The third S level of four bosons on a centre of charge 6, by projecting the repulsion

Four identical spinless bosons of unit mass and charge −1 move around a fixed charge Z = 6. In the continuum and in atomic units, H = Σᵢ(pᵢ²/2 − 6/rᵢ) + Σᵢ<ⱼ 1/rᵢⱼ. The sector S has L = 0 and even parity, with multiplets at E₁ ≤ E₂ ≤ …. Enclose E₃.

Bounds and ranges are rounded outwards (lower ends down, upper ends up), with the blocks' levels rounded down. The shares kept and each step's gap come from the printed numbers.

Without repulsion the orbitals lie at −18/n², and S begins with 1s⁴ at −72; 1s³2s at −58.5; 1s³3s at −56; 1s³4s at −55.125. So E₃ ≥ −56. As Z → ∞ the third level becomes 1s³3s. The hydrogenic Slater integrals of 1s³3s, in units of Z, are F⁰ = 5/8 for 1s²; F⁰ = 815/8192, G⁰ = 189/32768 for 1s3s.

For a projector P on pair functions, Cauchy–Schwarz gives 1/r₁₂ ≥ P(P r₁₂ P)⁻¹P (Bazley). With a single function this replaces ⟨1/r₁₂⟩ by 1/⟨r₁₂⟩. At Z = 6 the six pairs of 1s³3s S are:
pair | number | ⟨1/r₁₂⟩ | ⟨r₁₂⟩ | share kept
1s² S | 3 | F⁰ = 3.750 | 0.3646 | 73%
1s3s S | 3 | F⁰ + G⁰ = 0.6315 | 2.265 | 70%
Summed over pairs, that keeps 9.55 of a repulsion of 13.1.

Let P cover all pairs from 1s–3s, so that a boson outside this set feels no repulsion. Lower all omitted orbitals of each l to the first of them, written for instance ≥4s (Fox). This comparison Hamiltonian splits into blocks. The inner block, with all four in the set, has 15 states, starting at −55.139, −46.988 and −45.853. The others have infinitely degenerate levels. Here are the lowest few, one for each symmetry of the core, which is named by its largest component:
1s³ S + ≥4s: −45.516 − 18/16 ≥ −46.641
1s² S + ≥2p, ≥2p: −33.160 − 18/4 − 18/4 ≥ −42.160
The first undercuts −45.853, so E₃ ≥ −46.641.

Next we add hydrogenic shells or compact orbitals r^(l+j) exp(−12r), j = 0, 1, …, whose one-boson levels are also replaced by lower bounds. Compact (1,1) means one s and one p in all. At each step E₃ lies above the lesser of the two block columns, and below full CI in the same orbitals, all verified in interval arithmetic. Gaps are relative to 11.904, the best CI energy's rise above −56, and times leave out the integrals and the other moves.
step | added | states | inner block's third level | lowest other block | CI | gap | seconds | other moves tried, and their gaps
1 | 1s–3s | 15 | −45.853 | S + ≥4s at −46.641 | −41.567 | 43% | 0.05 | –
2 | 4s–5s | 70 | −46.081 | S + ≥6s at −45.987 | −43.735 | 20% | 0.01 | compact (1,1): 29%
3 | compact (1,1) | 148 | −44.886 | S + ≥6s at −44.796 | −43.892 | 8.4% | 0.03 | 6s: 20%
4 | compact (2,2,1) | 363 | −44.465 | S + ≥6s at −44.385 | −44.039 | 3.6% | 0.1 | 6s: 8.3%
5 | compact (3,3,2,1) | 1006 | −44.324 | S + ≥6s at −44.256 | −44.081 | 2.0% | 0.2 | 6s: 3.5%; 2p: 3.5%
6 | compact (5,4,3,2) | 3032 | −44.264 | S + ≥6s at −44.206 | −44.093 | 1.4% | 0.4 | 6s: 2.0%; 2p: 2.0%
7 | compact (7,6,5,4,3) | 18890 | −44.209 | S + ≥6s at −44.157 | −44.096 | 0.95% | 4.6 | 6s: 1.4%; 2p: 1.4%
8 | 2p | 21620 | −44.209 | S + ≥6s at −44.157 | −44.096 | 0.95% | 5.2 | 6s: 0.95%
Step 2 moves the limiting block's ≥4s to ≥6s, worth 18(1/16 − 1/36) = 0.625, and the bound, now set by the inner block, gains 0.560. Thus −44.209 ≤ E₃ ≤ −44.096, from step 8.

These diagnostics are uncertified, and use unrounded values. The last CI state's repulsion of 10.7 comes mainly from the pair symmetries below. The fourth column is the share that the projection misses in each step's own CI state, or a dash if that has no such pairs. The last is how far the third inner level, whichever state that then is, falls if this symmetry's repulsion is dropped.
symmetry | pairs | repulsion | missed at steps 1–8 | fall
S | 5.99 | 10.6 | 27%, 19%, 5.3%, 2.7%, 1.9%, 1.5%, 1.0%, 1.0% | 11.8
P° | 0.01 | 0.0111 | –, –, 19%, 6.9%, 3.7%, 2.9%, 1.8%, 1.8% | 0.0125
In all 0.11 is missed, 99.8% of it in S pairs, against a last gap of 0.113. Traces aside, the CI state (in brackets, the inner block's) has 3.997 (3.997) s and 0.003 (0.003) p bosons, and in unscreened orbitals it includes 72% (71%) 1s³4s, 15% (16%) 1s³3s, 6.7% (7.0%) 1s³2s and 1.7% (1.6%) 1s²2s4s.

The S continuum starts at the lowest S level of three bosons, which a separate calculation puts in [−43.56, −43.55]. So E₃ is bound by 0.53 to 0.66. Step 8's other eigenvalues put E₁ in [−51.957, −51.769] and E₂ in [−44.960, −44.843]. With the inner block's next level in place of its third, the best step gives only E₄ ≥ −44.157, which proves no gap above E₃.

Beyond first order, Δ = E₃ + (14/9)Z² − 2.19077Z lies in [−1.354, −1.240]. Projection and CI at other charges give:
Z = 4 (1s–10s, 2p–3p + 25 compact): E₃ in [−17.429, −17.367], Δ in [−1.304, −1.241]
Z = 10 (1s–6s + 25 compact): E₃ in [−135.120, −134.879], Δ in [−1.473, −1.231]